The best order of 5 unequal parallel dipoles on a ring

5 classical particles move on a circle of radius 1: 2 of kind A (moment q = 1), 1 of kind B (moment q = 3) and 2 of kind C (moment q = 6). A pair at chord distance r adds qq′/r³. Find the order in the ground state, and enclose its energy E₀.

Bounds, including the cost of other orders, are rounded outwards (lower ones down, upper ones up), and the closest rival's energy down and its slack up. Percentages come from the printed bounds.

Clusters first. Each pair is best off diametrically opposite, which gives AA 1 × 0.125, AB 2 × 0.375, AC 4 × 0.75, BC 2 × 2.25, CC 1 × 4.5. So E₀ ≥ 12.875. The sum of a triple's three such pair energies has the minimum (certified as below) AAB 1.286 (×1), AAC 2.255 (×2), ABC 4.675 (×4), ACC 7.991 (×2), BCC 13.529 (×1). Each pair lies in 3 triples, and dividing the total by 3 gives E₀ ≥ 18.00. The 5 clusters of 4, divided by 3, give 23.88.

In a fixed cyclic order a pair's angle θ stays between 0 and 2π, and with r = 2 sin(θ/2) its energy has a second derivative of at least (3/32)qq′. Under shifts δ with Σqδ = 0, the pairs' Taylor terms ½ × (3/32)qq′(δ − δ′)² add up to (51/64)Σqδ², as Σq = 17. So trial angles with net torques G (per radian) bound their whole order by E ≥ E_trial − Σ (16/51)G²/q. Take ABCAC at 0, 59, 148, 219, 290 degrees. For each later particle, a row gives the distance, the pair energy and the torque on that particle, each calculated from the angles.
A₁ | 0.985, 3.141, 8.327 | 1.923, 0.844, 0.363 | 1.885, 0.149, −0.079 | 1.147, 3.975, −8.514
B₂ | 1.402, 6.534, 9.974 | 1.97, 0.393, 0.104 | 1.805, 3.06, −2.189
C₃ | 1.161, 3.83, 8.054 | 1.891, 5.324, 2.75
A₄ | 1.161, 3.83, 8.054
particle | G | slack
A₁ | −0.097 | 0.00295
B₂ | 0.438 | 0.0201
C₃ | −0.467 | 0.0114
A₄ | 0.025 | 0.000196
C₅ | 0.101 | 0.000533
The rows' pair energies sum to 8.109 + 9.987 + 9.154 + 3.83. The minimum for ABCAC is therefore in [31.044, 31.080].

trial for ABCAC | lower | upper | gap/E₀
equal spacing | −14 | 34 | 154%
equilibrium rounded to 5° | 30.86 | 31.11 | 0.80%
equilibrium rounded to 1° | 31.044 | 31.080 | 0.12%
equilibrium rounded to 0.1° | 31.07638 | 31.07659 | 0.00068%
Measured from the final upper bound, the cluster bounds leave 59%, 42% and 23%.

The closest rival, AACBC, taken at 0, 45, 114, 203, 291, has the torques −0.186, 0.192, 0.096, −0.458, 0.356, so it can't go below its energy less its slack, 31.574 − 0.052 = 31.522. Certifying all 4 orders (up to rotation and reflection) at their equilibria, in interval arithmetic, took under 0.01 s.
rank | order | spacings, each to the nearest degree | E, at least
1 | ABCAC | 59, 88, 71, 71, 70 | 31.07656
2 | AACBC | 45, 69, 89, 89, 69 | 31.571
3 | ABACC | 59, 59, 70, 104, 70 | 31.631
4 | AABCC | 44, 57, 87, 103, 68 | 32.25
The first equilibrium's energy is at most 31.07657. So 31.07656 ≤ E₀ ≤ 31.07657, and the ground state is ABCAC. Any inequivalent order costs at least 0.49 more, about 1.6% of E₀.